Ground-state energy of soft matter on a line with the contact repulsion max(0, 1 − r/1.5)³

Identical classical particles lie on a line at mean density 1, with the pair energy v(r) = max(0, 1 − r/1.5)³. They may coincide. Bound e₀, the infimum of the energy per particle e over all periodic configurations, with any cell and any number of particles in it.

Bounds are rounded outwards (lower ones down, upper ones up) after allowing for numerical error, which can move even a round value. Unless stated otherwise, gaps come from the printed bounds.

Poisson summation gives, for any smooth and rapidly falling radial h,
e = [ĥ(0) − h(0)]/2 + ½ Σ n (v − h)(r) + ½ Σ m ĥ(k),
where n is the mean number of partners at distance r, m ≥ 0 is the Bragg intensity at |k| > 0 (1 for each reciprocal vector of a lattice), and transforms use exp(−2πik·x). The first term is Cohn and Kumar's bound if h ≤ v and ĥ ≥ 0. Numerically v̂(0) = 0.7500, and v̂ stays above −10⁻⁵ up to k = 4.

The best trial crystal from a wider scan, and four of its rivals, with each pair on a site costing v(0) = 1. Both v and e use the unrounded r, and e covers all shells, with the tail bounded.
crystal | per site | first three r (n) on other sites | v(r) | e, at most
evenly spaced | 1 | 1 (2), 2 (2), 3 (2) | 0.0370, 0, 0 | 0.037037037038
evenly spaced | 2 | 2 (4), 4 (4), 6 (4) | 0, 0, 0 | 0.501
evenly spaced | 3 | 3 (6), 6 (6), 9 (6) | 0, 0, 0 | 1.001
evenly spaced | 4 | 4 (8), 8 (8), 12 (8) | 0, 0, 0 | 1.51
evenly spaced | 5 | 5 (10), 10 (10), 15 (10) | 0, 0, 0 | 2.01
Here v is convex, so Jensen's inequality for the j-th neighbours, whose mean distance is j, already proves even spacing optimal. What follows shows how well the Fourier method recovers that.

A certificate of degree 3. With x = πr² and y = πk², the transform takes x, x², x³ times e⁻ˣ to 0.5 − y, 0.75 − 3y + y², 1.875 − 11.25y + 7.5y² − y³ times e⁻ʸ. So
h = (0.37294 + 0.11245x + 0.062915x² − 0.015809x³) e⁻ˣ has
ĥ = (0.446709375 − 0.12334375y − 0.0556525y² + 0.015809y³) e⁻ʸ.
Interval arithmetic proves h ≤ v and ĥ ≥ 0. It's nearly tight at r = 1 (v = 0.03704, h = 0.03703) and k = 1 (ĥ = 5.3×10⁻⁶). With ĥ(0) = 0.44671 it gives e₀ ≥ 0.03688.

Higher degrees, verified in the same way, with the best of five widths. Gaps are relative to the upper bound. The shells (uncertified) are the first with a weight over 0.001 in the relaxed optimum, the cheapest n, m ≥ 0 that obey Poisson's formula to that degree. No configuration need have them.
degree | x/πr² | r (n) | k (m) | lower bound | gap | seconds (for that width)
3 | 1 | 1.002 (2.02) | 1.002 (2.02) | 0.036890 | 0.40% | 0.04
7 | 1 | 1 (2), 2 (2) | 1 (2), 2 (2) | 0.037037020 | 4.6×10⁻⁵% | 0.09
15 | 2 | 1 (2), 2 (2) | 1 (2), 2 (2) | 0.037037037002 | 9.7×10⁻⁸% | 0.2
So 0.037037037002 ≤ e₀ ≤ 0.037037037038.

The gap, from unrounded values, shell by shell in the best trial state:
shell | n or m | share of gap
r = 1 | 2 | 24.1%
r = 2 | 2 | 18.0%
r = 3 | 2 | 0.1%
k = 1 | 2 | 11.7%
k = 2 | 2 | 17.2%
k = 3 | 2 | 16.0%
Farther shells supply 12.9%.

The last h also proves e₀ ≥ 0.222222986799ρ − 0.185185949797 at every density ρ.